Ising model on the stretched triangular lattice, with J₁, J₂, J₄, J₅ and J₆

The infinite stretched triangular lattice consists of the integer points (x, y) with x + y even, with metric R² = x² + 5y². Each site has a spin σ = ±1, and H = Σ J σᵢσⱼ, counting each pair once, with couplings labelled by symmetry class.

class | R² | example | pairs per site
1 | 4 | (0,0) to (2,0) | 1
2 | 6 | (0,0) to (1,1) | 2
4 | 16 | (0,0) to (4,0) | 1
5 | 20 | (0,0) to (0,2) | 1
6 | 24 | (0,0) to (2,2) | 2

Bound the ground-state energy per site, E₀, for (J₁, J₂, J₄, J₅, J₆) = (5, 3, 3, 1, 1), (−8, −9, 6, 8, 1), (10, −5, 6, 7, 5), (4, −3, 2, −1, 1) and (4, 4, 4, −4, 1).

With spatial averages C = ⟨σᵢσⱼ⟩, the energy per site is E = J₁C₁ + 2J₂C₂ + J₄C₄ + J₅C₅ + 2J₆C₆. An inequality that holds in every state of a small cluster can be averaged over all the cluster's symmetry images. That makes it a linear constraint on these moments in any configuration, periodic or not. Below, a, b, c, … are the values on a cluster's sites, in order, and brackets give the classes of their pairs. Each step adds a constraint that the last optimum violates, and minimizes E again. The steps were picked from a wider search, with the final certificate known.

For (5, 3, 3, 1, 1), E = 5C₁ + 6C₂ + 3C₄ + C₅ + 2C₆. Term by term, E ≥ −17 at the moments (C₁, C₂, C₄, C₅, C₆) = (−1, −1, −1, −1, −1).
On the triangle a (0,0), b (2,0), c (1,1) [ab in class 1; ac, bc in 2], ⟨(a+b+c)²⟩ = 3 + 2C₁ + 4C₂ ≥ 1, as the sum is odd, so L₁ = 1 + C₁ + 2C₂ ≥ 0. It was −2 at the last optimum; now linear programming gives E ≥ −11 at (−1, 0, −1, −1, −1).
On the triangle a (−2,0), b (2,0), c (0,2) [ab in 4; ac, bc in 6], (a+b+c)² ≥ 1 gives L₂ = 1 + C₄ + 2C₆ ≥ 0. It was −2; now E ≥ −9 at (−1, 0, −1, −1, 0).
On (−2,0), (0,0), (2,0) [ab, bc in 1; ac in 4], (a+b+c)² ≥ 1 gives L₃ = 1 + 2C₁ + C₄ ≥ 0. It was −2; now E ≥ −7 at (0, −1/2, −1, −1, 0).
On (0,0), (1,1), (0,2) [ab, bc in 2; ac in 5], (a+b+c)² ≥ 1 gives L₄ = 1 + 2C₂ + C₅ ≥ 0. It was −1; now E ≥ −6 at (0, −1/2, −1, 0, 0).
The certificate is E + 6 = 2L₁ + L₂ + (3/2)L₃ + L₄ + (1/2)(1 + C₄), in which no term is negative. From above, a search of periodic cells suggests σ = −1 only where 3x − y ≡ 0, 2 mod 8 (4-site cell). Per cell 2 of 4, 6 of 8, 4 of 4, 2 of 4 and 4 of 8 pairs are antiparallel, which matches the optimum, so E₀ = −6.
Relative to the ordering energy (a uniformly random configuration’s energy minus this one’s), 6, the gap went 183%, 83%, 50%, 17%, 0, and dropping one constraint reopens it to 50% (L₁), 33% (L₂), 50% (L₃) or 17% (L₄). For general couplings the multipliers are J₂ − J₅ on L₁, J₆ on L₂, (J₁ − J₂ + J₅)/2 on L₃, J₅ on L₄ and (J₂ + 2J₄ − J₁ − J₅ − 2J₆)/2 on (1 + C₄). Varying J₂ alone, the proof holds for 2 ≤ J₂ ≤ 6.

For (−8, −9, 6, 8, 1), E = −8C₁ − 18C₂ + 6C₄ + 8C₅ + 2C₆. With L₁ to L₄, E ≥ −40 at (1, 1, −1, −1, 0).
On the sites of L₄, (a−b+c)² ≥ 1 gives L₅ = 1 − 2C₂ + C₅ ≥ 0. It was −2; now E ≥ −24 at (1, 1, −1, 1, 0).
On the sites of L₃, (a−b+c)² ≥ 1 gives L₆ = 1 − 2C₁ + C₄ ≥ 0. It was −2; now E ≥ −16 at (0, 1, −1, 1, 0).
On the sites of L₁, (a+b−c)² ≥ 1 gives L₇ = 1 + C₁ − 2C₂ ≥ 0. It was −1; now E ≥ −15 at (0, 1/2, −1, 0, 0).
The certificate is E + 15 = L₂ + 8L₅ + (9/2)L₆ + L₇ + (1/2)(1 + C₄). Take σ = −1 only where x − y ≡ 0, 2 mod 8 (4-site cell). Per cell 2 of 4, 2 of 8, 4 of 4, 2 of 4 and 4 of 8 pairs are antiparallel, which matches the optimum, so E₀ = −15.
Relative to the ordering energy, 15, the gap went 167%, 60%, 6.7%, 0, and dropping one constraint reopens it to 13% (L₂), 100% (L₅), 60% (L₆) or 6.7% (L₇). The simpler choice of σ = +1 everywhere has moments (1, 1, 1, 1, 1), so the certificate's nonzero terms are L₂ = 4 and 1 + C₄ = 2, and it lies 4 + (1/2)·2 = 5 above the lower bound.

For (10, −5, 6, 7, 5), E = 10C₁ − 10C₂ + 6C₄ + 7C₅ + 10C₆. With L₁ to L₇, E ≥ −21 at (−1, 0, 1, −1, −1).
On (0,0), (2,0), (0,2) [ab in 1; ac in 5; bc in 6], (a+b+c)² ≥ 1 gives L₈ = 1 + C₁ + C₅ + C₆ ≥ 0. It was −2; now E ≥ −43/3 at (−1/3, 1/3, −1/3, −1/3, −1/3).
On a (0,0), b (2,0), c (1,1), d (0,2), e (2,2) [ab, de in 1; ac, bc, cd, ce in 2; ad, be in 5; ae, bd in 6], ⟨(a+b−c+d+e)²⟩ = 5 + 4C₁ − 8C₂ + 4C₅ + 4C₆ ≥ 1, so L₉ = 1 + C₁ − 2C₂ + C₅ + C₆ ≥ 0. It was −2/3; now E ≥ −13 at (0, 0, −1, −1, 0).
The certificate is E + 13 = (5/2)L₂ + (5/2)L₃ + 5L₉ + (1 + C₄) + 2(1 + C₅). Take σ = −1 only where x + 2y ≡ 0, 1, 3, 6 mod 8 (8-site cell). Per cell 4 of 8, 8 of 16, 8 of 8, 8 of 8 and 8 of 16 pairs are antiparallel, which matches the optimum, so E₀ = −13.
Relative to the ordering energy, 13, the gap went 62%, 10%, 0, and dropping one constraint reopens it to 23% (L₂), 23% (L₃) or 10% (L₉). As C₆ = (1/2)L₂ − (1/2)(1 + C₄), any configuration within ε of E₀ has −(1/2)ε ≤ C₆ ≤ (1/5)ε.

For (4, −3, 2, −1, 1), E = 4C₁ − 6C₂ + 2C₄ − C₅ + 2C₆. With L₁ to L₉, E ≥ −6 at (0, 1/2, −1, 1, 0).
The certificate is E + 6 = L₂ + (1/2)L₃ + 3L₇ + (1/2)(1 + C₄) + (1 − C₅). Take σ = −1 only where x ≡ 0, 1, 2, 3 mod 8 (8-site cell). Per cell 4 of 8, 4 of 16, 8 of 8, 0 of 8 and 8 of 16 pairs are antiparallel, which matches the optimum, so E₀ = −6.
Relative to the ordering energy, 6, dropping one constraint reopens the gap to 33% (L₂), 17% (L₃) or 50% (L₇). For general couplings the multipliers are J₆ on L₂, (J₁ + J₂)/2 on L₃, −J₂ on L₇, (2J₄ − J₁ − J₂ − 2J₆)/2 on (1 + C₄) and −J₅ on (1 − C₅). Varying J₂ alone, the proof holds for −4 ≤ J₂ ≤ −2. Above −2 the structure is beaten by σ = −1 only where x ≡ 0, 1 mod 4 (4-site cell), with moments (−1, 0, 1, 1, −1).

For (4, 4, 4, −4, 1), E = 4C₁ + 8C₂ + 4C₄ − 4C₅ + 2C₆. With L₁ to L₉, E ≥ −12 at (0, −1/2, −1, 1, 0).
The certificate is E + 12 = 4L₁ + L₂ + 3(1 + C₄) + 4(1 − C₅). Take σ = −1 only where x ≡ 0, 1, 3, 6 mod 8 (8-site cell). Per cell 4 of 8, 12 of 16, 8 of 8, 0 of 8 and 8 of 16 pairs are antiparallel, which matches the optimum, so E₀ = −12.
Relative to the ordering energy, 12, dropping one constraint reopens the gap to 33% (L₁) or 17% (L₂). For general couplings the multipliers are J₂ on L₁, J₆ on L₂, (J₁ − J₂)/2 on L₃, (J₂ + 2J₄ − J₁ − 2J₆)/2 on (1 + C₄) and −J₅ on (1 − C₅). Varying J₂ alone, the proof holds for 0 ≤ J₂ ≤ 4. Below 0 the structure is beaten by σ = −1 only where x ≡ 0, 1, 2, 3 mod 8 (8-site cell), with moments (0, 1/2, −1, 1, 0).

The searches whose results were kept took 0.5 s.